Certifying the spin gap of a triangular bipyramid in the attractive Hubbard model

The five sites have one orbital each, and the nine bonds are 1–2–3–4, 1–3, 1–4, 1–5, 2–4, 2–5 and 3–5. The Hamiltonian is H = −t Σ hᵢⱼ + U Σ nᵢ↑nᵢ↓, where hᵢⱼ = Σσ (c†ᵢσ cⱼσ + h.c.) hops along a bond. Here t = −1 and U = −2, so energies are in units of |t|.

For four electrons in this finite lattice model, E(S) is the lowest energy with total spin S. Which spin lies lowest, and by how much?

Bounds are rounded outwards (lower ones down, upper ones up). Gaps and percentages come from the rounded numbers.

The one-electron levels are −1.646, −1 (twice), 0 and 3.646, so four free electrons leave an open shell, with two in the two orbitals at −1. That level is spanned by |1⟩ − |2⟩ and |1⟩ − |3⟩. Lieb's theorem for attraction gives a singlet ground state, but not the size of the gap.

S | multiplets | free electrons | E(S) ≤ (numerical eigenvector)
0 | 50 | −5.29 | −7.873
1 | 45 | −5.29 | −6.468
2 | 5 | −3.65 | −3.645

The trial states suggest Δ = E(1) − E(0) ≈ 1.405, but a positive lower bound on Δ needs a lower bound on E(1) above −7.873. We minimize ⟨H⟩ over moments for which ⟨A†B⟩ is a positive semidefinite matrix, and verify the dual solution in interval arithmetic. The sector enters as ⟨A†Z⟩ = 0 for Z = Σnᵢ − 4 and the total Sᶻ − S and S⁺, which annihilate a multiplet's top state. Operators that lead to an impossible sector are set to annihilate the state. Moments are averaged over the 12 permutations of the sites that preserve H. Rung 0 draws A and B from 1, cᵢσ, nᵢ, nᵢ↑nᵢ↓, cᵢ↑cᵢ↓ and the spins Sᵢ, and each later rung adds a family, all together with adjoints, spin-rotated images and i ↔ j.

rung | added | moments | seconds | E(0) ≥ | E(1) ≥ | Δ ≥ | Δ ≤
0 | – | 23 and 39 | 0.06 | −9.292 | −7.292 | 0.581 | 2.824
1 | nᵢ↓cᵢ↑ on the 5 sites | 30 and 53 | 0.07 | −8.178 | −6.676 | 1.197 | 1.710
2 | c†ⱼ↓cᵢ↑cᵢ↓ on the 9 bonds | 58 and 106 | 0.1 | −8.104 | −6.640 | 1.233 | 1.636
3 | nᵢcⱼ↑ on the 9 bonds | 83 and 152 | 0.2 | −7.884 | −6.476 | 1.397 | 1.416
4 | c†ᵢσ cⱼσ′ and cᵢσ cⱼσ′ on the 9 bonds | 93 and 179 | 0.3 | −7.883 | −6.470 | 1.403 | 1.415

Rung 0 is the first to prove Δ > 0, and the last bracket is 0.85% as wide as the expected gap. For the other spins, a certified diagonalization gives E(2) ≥ −3.646. So the ground state is a singlet, and these bounds put every other spin at least 1.403 higher. Here the sectors are small enough for verified Cholesky factorizations of H − E. With the numerical eigenvectors they give −7.8735 ≤ E(0) ≤ −7.8734 and −6.4685 ≤ E(1) ≤ −6.4684, so 1.4049 ≤ Δ ≤ 1.4051. The differences of each rung's two lower bounds, 1.502, 1.464, 1.408 and 1.413 from rung 1 on, are only estimates. At rung 4, a rotation-invariant mixture with only ⟨S²⟩ ≥ 2 has 93 moments and gives E(1) ≥ −6.948, a loss of 0.478. Keeping Sᶻ = 1 but dropping the condition on S⁺ gives −6.470, with no loss at these digits.

Some uncertified moments at rung 4, beside the symmetry-averaged trial states', are:

moment | S = 0, optimum | S = 0, trial | S = 1, optimum | S = 1, trial
⟨Sᶻ₁⟩ | 0.000 | 0.000 | 0.315 | 0.316
⟨Sᶻ₄⟩ | 0.000 | 0.000 | 0.028 | 0.027
⟨h₁₂⟩ | −0.315 | −0.313 | −0.256 | −0.255
⟨h₁₄⟩ | −0.673 | −0.676 | −0.719 | −0.720
electrons per orbital at −1.646 | 1.761 | 1.770 | 1.907 | 1.909
electrons per orbital at −1.000 | 1.072 | 1.069 | 1.000 | 1.000
electrons per orbital at 0.000 | 0.078 | 0.076 | 0.078 | 0.076
electrons per orbital at 3.646 | 0.017 | 0.016 | 0.015 | 0.015

For other values of U the first rungs give these lower bounds on Δ.

U | E(0) ≤ | E(1) ≤ | difference | rung 1 | rung 2 | rung 3 | rung 4
−8 | −18.021 | −11.855 | 6.166 | 5.636 | 5.804 | 6.076 | 6.135
1 | −4.632 | −4.871 | −0.239 | −0.270 | −0.243 | −0.240 | −0.240
2 | −4.181 | −4.553 | −0.372 | −0.482 | −0.425 | −0.374 | −0.373
4 | −3.609 | −4.145 | −0.536 | −0.796 | −0.751 | −0.563 | −0.537
8 | −3.077 | −3.770 | −0.693 | −1.187 | −1.156 | −0.857 | −0.717
16 | −2.717 | −3.521 | −0.804 | −1.485 | −1.467 | −1.074 | −0.885